Glauber dynamics of the Ising model with mixed couplings in a field on the square–octagon lattice

Every site of the square–octagon lattice (each site has 2 square bonds and 1 linking bond) has a spin + or −. A configuration's weight has a factor 5/6 per square bond with equal spins, 6 per linking bond with equal spins and 5 per +. At rate 1 each site is redrawn given the rest. Bound the generator's least nonzero decay rate Δ, for all large periodic systems whose sides are multiples of 6 cells.

All bounds and ranges are rounded outwards (lower limits down, upper ones up). The percentage width comes from the printed bounds.

Dobrushin's bound. A one-site difference between two coupled copies heals at rate 1. It spreads to a neighbour no faster than its influence, the total variation by which it changes that neighbour's law. So Δ ≥ 1 − Σ influence. Throughout, outside neighbours are treated as independent, even if shared or adjacent, which only adds cases. A site's law, as one neighbour (the partner) changes, with one row for each value of its odds:
other neighbours | odds +:− without the partner | P(+) if the partner is +, − | influence (decimals rounded up)
square bond:
square +, linking + | 25:1 | 125/131, 30/31 | 55/4061
square +, linking − | 25:36 | 125/341, 5/11 | 30/341
square −, linking + | 36:1 | 30/31, 216/221 | 66/6851
square −, linking − | 1:1 | 5/11, 6/11 | 1/11
linking bond:
square ++ | 125:36 | 125/131, 125/341 | 0.5877
square +− | 5:1 | 30/31, 5/11 | 175/341
square −− | 36:5 | 216/221, 6/11 | 1050/2431
With the largest influences rounded up, 1 − (2·1/11 + 1·0.5877) gives Δ ≥ 0.230.

Pairs. Minus the generator is a sum H of projectors hₓ = 1 − (conditional average over site x), which commute unless adjacent, so H² ≥ H + Σ{h,h′} over bonds. Also {h,h′} ≥ −c(h + h′), with c the two sites' maximal correlation given the rest. The largest distinct values:
bond | their odds without each other | joint weights | c²
square | 1:1, 1:1 | [[5,6], [6,5]] | 11²/(11·11·11·11) = 1/121
linking | 125:36, 125:36 | [[15625,750], [750,1296]] | 0.3453
So the largest c on each bond equals the largest influence, and this gains nothing on Dobrushin.

The coefficient of h may depend on the other sites, which h leaves alone. An exact check shows {h,h′} + ah + a′h′ ≥ 0 with these a, listed by the site's odds without its partner, for partner +, −:
square bond: 25:1 → 0.02, 0.07; 25:36 → 0.03, 0.13; 36:1 → 0.01, 0.05; 1:1 → 0.04, 0.15
linking bond: 125:36 → 0.6, 0.57; 5:1 → 0.56, 0.47; 36:5 → 0.54, 0.33
Over its bonds, a site's a add up to 2·0.02 + 0.6 = 0.64 amid square ++, linking +; 0.07 + 0.01 + 0.56 = 0.64 amid square +−, linking +; 2·0.03 + 0.57 = 0.63 amid square ++, linking −; 0.13 + 0.04 + 0.47 = 0.64 amid square +−, linking −; 2·0.05 + 0.54 = 0.64 amid square −−, linking +; 2·0.15 + 0.33 = 0.63 amid square −−, linking −. The largest possible sum is 0.64, so Δ ≥ 0.36.

Clusters. A semidefinite program shares the products in H² among the bonds and the connected sets of k sites, so that each set's Σb{h,h′} + Σah is ≥ 0 for every boundary. Then Δ ≥ 1 − Σa, summed over the sets that contain a site.
k | shapes | boundary cases | Δ ≥ (each a constant) | Δ ≥ (each a depends on the neighbours) | unknowns in the latter | seconds
2 | 2 | 16 | 0.230 | 0.376 | 14 | 0.01
3 | 2 | 60 | 0.342 | 0.384 | 55 | 0.07
4 | 5 | 157 | 0.376 | 0.384 | 120 | 1
5 | 6 | 452 | 0.379 | 0.384 | 254 | 20
Without the positive products of non-neighbours, k = 5 gives 0.383.

Upper bound. Δ ≤ ⟨H²⟩/⟨H⟩ for any test function. Take Σεₓuₓ, with u = 1, −1 on +, − and ε changing sign across square bonds only. With dₓ = hₓuₓ, the ratio is 1 + 2Σ_bonds Re(ε*ε′)⟨dd′⟩/Σ_sites |ε|²⟨d²⟩. Each average lies between its extremes over all boundary conditions of a surrounding patch:
patch | ⟨d²⟩ | ⟨dd′⟩ square | ⟨dd′⟩ linking | Δ ≤
6 sites (0.02 s) | 0.18 to 0.254 | 0.00271 to 0.00516 | −0.149 to −0.083 | 0.652
10 sites (0.02 s) | 0.22 to 0.251 | 0.00371 to 0.00506 | −0.146 to −0.109 | 0.537
14 sites (0.04 s) | 0.23 to 0.248 | 0.00397 to 0.00502 | −0.143 to −0.138 | 0.412
20 sites (0.7 s) | 0.242 to 0.246 | 0.00458 to 0.00496 | −0.141 to −0.139 | 0.398
Per cell, the last is 1 + (−8·0.00458 − 4·0.139)/(4·0.246). So 0.384 ≤ Δ ≤ 0.398, a width of 3.5% of the upper bound.